12 repelling beads joined by 12 springs

Classical beads a to l move in three dimensions. Each of the springs ab, al, bc, bd, de, ef, fg, fh, hi, ij, jk, jl has the energy r²/2, and each of the 66 pairs of beads adds 1/r, r being their distance. Springs can cross. Enclose the lowest energy E₀.

Bounds are rounded outwards (lower ones down, upper ones up), the best c down, and energies in other dimensions up. Gaps come from the printed bounds.

For any w > 0, 1/r ≥ m(w) − wr²/2 with m = (3/2)w^(1/3), and equality at w = 1/r³. Giving each pair a weight w leaves Σ m(w) plus a quadratic form in the positions, with the matrix Ω = L − L(w), where L is the springs' graph Laplacian and L(w) that of the weights. So Ω ⪰ 0 proves E₀ ≥ Σ m(w).

Equal weights. The degrees are 2, 3, 1, 2, 2, 3, 1, 2, 2, 3, 1, 2, and det(λ − L) = λ(λ − 1)³(λ − 3)(λ − 4)(λ³ − 7λ² + 12λ − 3)². Its lowest nonzero root, 0.3004, must cover the eigenvalue 12w of L(w), so w = 0.02503 (rounded down) and E₀ ≥ 28.95.

Paths. There are 12, 15, 15, 15, 9 pairs at graph distances D = 1, 2, 3, 4, 5. Try w = c/D³. By Cauchy–Schwarz a pair's r² is at most D times the sum of r² along a shortest path, so it loads each spring there by c/D², shared equally among such paths. The loads, divided by c, are
ab bd ef fh ij jl: 1 + 3/4 + 4/9 + 6/16 + 4/25 = 2.7294
al de hi: 1 + 2/4 + 5/9 + 6/16 + 3/25 = 2.5506
bc fg jk: 1 + 2/4 + 2/9 + 2/16 + 4/25 = 2.0072
Loads up to 1 keep Ω ⪰ 0, so c ≈ 0.3664. The unrounded c gives m ≈ 1.0733, 0.5367, 0.3578, 0.2683, 0.2147 and E₀ ≥ 32.25. Testing Ω directly allows c = 0.4586, for 34.76.

Free weights. E is convex in the Gram matrix of the beads, so its minimum in 11 dimensions is easy to find, and its unrounded distances give the best w, here rounded down.
pairs | D | r | w | m
ab bd ef fh ij jl | 1 | 1.464 | 0.318 | 1.02384
al de hi | 1 | 1.417 | 0.351 | 1.05810
bc fg jk | 1 | 1.247 | 0.515 | 1.20234
ac cd eg gh ik kl | 2 | 2.377 | 0.0744 | 0.63088
ad eh il | 2 | 2.474 | 0.066 | 0.60619
aj be bl df fi hj | 2 | 2.797 | 0.0456 | 0.53589
ae ai dh dl ei hl | 3 | 3.410 | 0.0252 | 0.43977
ak ce cl dg gi hk | 3 | 3.794 | 0.0183 | 0.39528
bf bj fj | 3 | 4.010 | 0.0155 | 0.37400
af bh bi dj ej fl | 4 | 4.212 | 0.0133 | 0.35539
ah di el | 4 | 3.890 | 0.0169 | 0.38493
bg bk cf cj fk gj | 4 | 5.128 | 0.00741 | 0.29244
ag ch ci dk ek gl | 5 | 5.446 | 0.00619 | 0.27542
cg ck gk | 5 | 6.170 | 0.00425 | 0.24297
Ω has the diagonal 1.04, 1.685, 0.264, 1.04, 1.04, 1.685, 0.264, 1.04, 1.04, 1.685, 0.264, 1.04, and exact elimination finds only the positive pivots 1.04, 1.24, 0.105, 0.476, 0.359, 0.684, 0.09, 0.244, 0.147, 0.04, 0.003. So E₀ ≥ 35.299. Weights of 14 digits (0.01 s) give 35.318697, and with the best of 150 descents in 3D,
35.318697 ≤ E₀ ≤ 35.318698.

Relative to the upper bound, the gap is 18% with equal weights, 8.7% with paths, 1.6% with the best c and under 0.0001% with free weights. The relaxed optimum spans 2 dimensions (numerically), with Σx² = 38.7, 38.7 along its principal axes. In a ground state the form ½ Σ Ω_ij x_i·x_j of the 14-digit weights can't exceed their gap, 1×10⁻⁶. Past its lowest 3, the eigenvalues of that Ω exceed 0.21, so the squared distances from a plane sum to at most 1×10⁻⁵. In 1D the best found is 48.296.